Onsager's bound for 24 line charges in an anisotropic harmonic trap

24 classical line charges (or point vortices) move in a plane, each of charge q = 1. A pair at distance r has the energy −qq′ ln r, and the trap gives each particle (x² + 4y²)/2. Enclose the lowest energy E₀.

Bounds are rounded outwards (lower ones down, upper ones up). Gaps come from the printed bounds.

Onsager's idea is to smear each charge over a disc of radius a. By Newton's theorem that can only lower the repulsions, and it adds the self-energy q²(1/8 − ½ ln a). The result is a charged fluid, whose energy is convex in its density, so it can't lie below the fluid's equilibrium.

The fluid. A uniform ellipse with charge Q = 24 and semi-axes X, Y has the inner field 2Q(x/X, y/Y)/(X + Y). To cancel the trap it needs X(X + Y) = 48 and Y(X + Y) = 12. So (X + Y)² = 60, X = 6.1968 and Y = 1.5492. Its energy is Q²[3/8 − ½ ln((X + Y)/2)] = 576[3/8 − ¼ ln(15)] = −173.959.

Smearing also raises a particle's trap energy by (5/8)qa². The two costs are least at a² = (2/5)q, when the disc has the fluid's density, and then total q²(3/8 − ½ ln a). So a = 0.6325, and with the unrounded a each particle costs 0.60407. Subtracting 14.498 gives E₀ ≥ −188.457.

The best of 300 numerical descents gives −188.457 ≤ E₀ ≤ −188.278. Smearing adds 2.400 to each of its second moments Σqx², which the table compares with the fluid's.
axis | fluid's edge | farthest particle | fluid's moment | crystal's | smeared crystal's
x | 6.20 | 5.56 | 230.4 | 227.2 | 229.6
y | 1.55 | 1.03 | 14.40 | 12.20 | 14.60

Overlapping discs account for 7.4% of the gap (uncertified, from unrounded values): 40 pairs within 1.26, the closest at 1.07. The rest is the smeared crystal's energy above the fluid's. Relative to Σq² = 24, the gap is 0.75%. Other shapes, each at its best size, do no better:
smearing | lower bound | gap
hollow rings | −189.62 | 5.6%
Gaussian clouds | −188.921 | 2.7%